Sharing out the kinetic energy in HeH₄⁵⁺ as a piece of the body-centred cubic lattice

Nuclei 1–5, of charges 1, 1, 2, 1, 1, are fixed at (0,0,1), (1,1,0), (1,1,2), (2,2,1) and (2,2,3), in units of 1/√3. An electron in ℝ³, at distances r₁, …, r₅ from them, has H = −½Δ − 1/r₁ − 1/r₂ − 2/r₃ − 1/r₄ − 1/r₅ in atomic units. How well do fragments of fewer than 5 nuclei bound its ground energy E from below?

Bounds are rounded outwards (lower ones down, upper ones up). Gaps, and the percentages of them closed, come from the printed bounds.

The point group is Cs, and no two sites are equivalent. The distances are
site | to 1 | to 2 | to 3 | to 4 | to 5
1 | 0 | 1 | 1 | 1.63 | 2
2 | 1 | 0 | 1.15 | 1 | 1.91
3 | 1 | 1.15 | 0 | 1 | 1
4 | 1.63 | 1 | 1 | 0 | 1.15
5 | 2 | 1.91 | 1 | 1.15 | 0

If H is an average of Hamiltonians with charges on fewer sites, E is at least the average of their ground energies, since H's ground state is a trial state for each of these fragments. Single atoms do best with charge 6 each and the weights 1/6, 1/6, 1/3, 1/6 and 1/6, which gives E ≥ −18. For more sites, a search with linear programs picks weights, and charges in steps of 0.5. Beyond pairs it skips some sets of sites, favouring the most spread out. Pairs are certified in spheroidal coordinates, larger fragments by Birman–Schwinger.

With nearest-neighbour pairs:
−½Δ − 3/r₁ − 3/r₂ (sites 1 apart) ≥ −8.199, weight 1/3
−½Δ − 3/r₃ − 3/r₄ (sites 1 apart) ≥ −8.199, weight 1/3
−½Δ − 3/r₃ − 3/r₅ (sites 1 apart) ≥ −8.199, weight 1/3
The charges add up: (1/3)(3) = 1 on {1}; (1/3)(3) = 1 on {2}; (1/3)(3) + (1/3)(3) = 2 on {3}; (1/3)(3) = 1 on {4}; (1/3)(3) = 1 on {5}. So E ≥ −(1/3)(8.199) − (1/3)(8.199) − (1/3)(8.199) ≥ −8.199.

With all pairs:
−½Δ − 3/r₁ − 3/r₅ (sites 2 apart) ≥ −6.108, weight 1/3
−½Δ − 3/r₂ − 3/r₃ (sites 1.15 apart) ≥ −7.657, weight 1/3
−½Δ − 3/r₃ − 3/r₄ (sites 1 apart) ≥ −8.199, weight 1/3
The charges add up: (1/3)(3) = 1 on {1}; (1/3)(3) = 1 on {2}; (1/3)(3) + (1/3)(3) = 2 on {3}; (1/3)(3) = 1 on {4}; (1/3)(3) = 1 on {5}. So E ≥ −(1/3)(6.108) − (1/3)(7.657) − (1/3)(8.199) ≥ −7.322.

With triples:
−½Δ − 2/r₁ − 2/r₃ − 2/r₄ (sites 1, 1.63, 1 apart) ≥ −6.285, weight 1/2
−½Δ − 2/r₂ − 2/r₃ − 2/r₅ (sites 1.15, 1.91, 1 apart) ≥ −5.953, weight 1/2
The charges add up: (1/2)(2) = 1 on {1}; (1/2)(2) = 1 on {2}; (1/2)(2) + (1/2)(2) = 2 on {3}; (1/2)(2) = 1 on {4}; (1/2)(2) = 1 on {5}. So E ≥ −(1/2)(6.285) − (1/2)(5.953) ≥ −6.119.

With quadruples:
−½Δ − 1/r₁ − 1.5/r₂ − 2/r₃ − 1.5/r₅ (sites 1, 1, 2, 1.15, 1.91, 1 apart) ≥ −5.843, weight 1/3
−½Δ − 2/r₁ − 2/r₃ − 2/r₄ − 1/r₅ (sites 1, 1.63, 2, 1, 1, 1.15 apart) ≥ −7.181, weight 1/3
−½Δ − 1.5/r₂ − 2/r₃ − 1/r₄ − 0.5/r₅ (sites 1.15, 1, 1.91, 1, 1, 1.15 apart) ≥ −5.007, weight 1/3
The charges add up: (1/3)(1) + (1/3)(2) = 1 on {1}; (1/3)(1.5) + (1/3)(1.5) = 1 on {2}; (1/3)(2) + (1/3)(2) + (1/3)(2) = 2 on {3}; (1/3)(2) + (1/3)(1) = 1 on {4}; (1/3)(1.5) + (1/3)(1) + (1/3)(0.5) = 1 on {5}. So E ≥ −(1/3)(5.843) − (1/3)(7.181) − (1/3)(5.007) ≥ −6.011.

All 5 nuclei together, with 10 Sturmian shells each, give −5.916 ≤ E ≤ −5.900 in 1.6 s. Gaps are measured from −5.900.
fragments | site sets tried | lower | gap/(−E) | previous gap closed | added time
atoms | 5 | −18 | 205% | – | –
nearest-neighbour pairs | 5 | −8.199 | 39% | 81% | 80 ms
all pairs | 10 | −7.322 | 24% | 38% | 0.2 s
triples | 7 | −6.119 | 3.7% | 85% | 7.9 s
quadruples | 4 | −6.011 | 1.9% | 49% | 17 s

By weight, the chosen pairs are 1.38 apart, against 1.28 over all 10 pairs. Searching again without one pair takes −7.322 to −7.532 for {2,3}, −7.477 for {1,5} and −7.477 for {3,4}. The pair bound lets each fragment choose its own state, with these uncertified moments:
state | ⟨−½Δ⟩ | ⟨1/r⟩ at 1 | ⟨1/r⟩ at 2 | ⟨1/r⟩ at 3 | ⟨1/r⟩ at 4 | ⟨1/r⟩ at 5
{1,5}, charges 3, 3 | 4.13 | 1.71 | – | – | – | 1.71
{2,3}, charges 3, 3 | 4.05 | – | 1.95 | 1.95 | – | –
{3,4}, charges 3, 3 | 4.27 | – | – | 2.08 | 2.08 | –
all 5 | 2.3 | 1.01 | 1.01 | 2.05 | 1.14 | 0.964
On average they pay 4.15 of kinetic energy for 11.5 of attraction, where the real state pays 2.3 for 8.2.

The nuclei repel by at least 12.23, so the −8.199 from nearest-neighbour pairs, unlike the atoms' bound, puts this geometry above −2, the energy of He⁺ and 4 distant bare nuclei.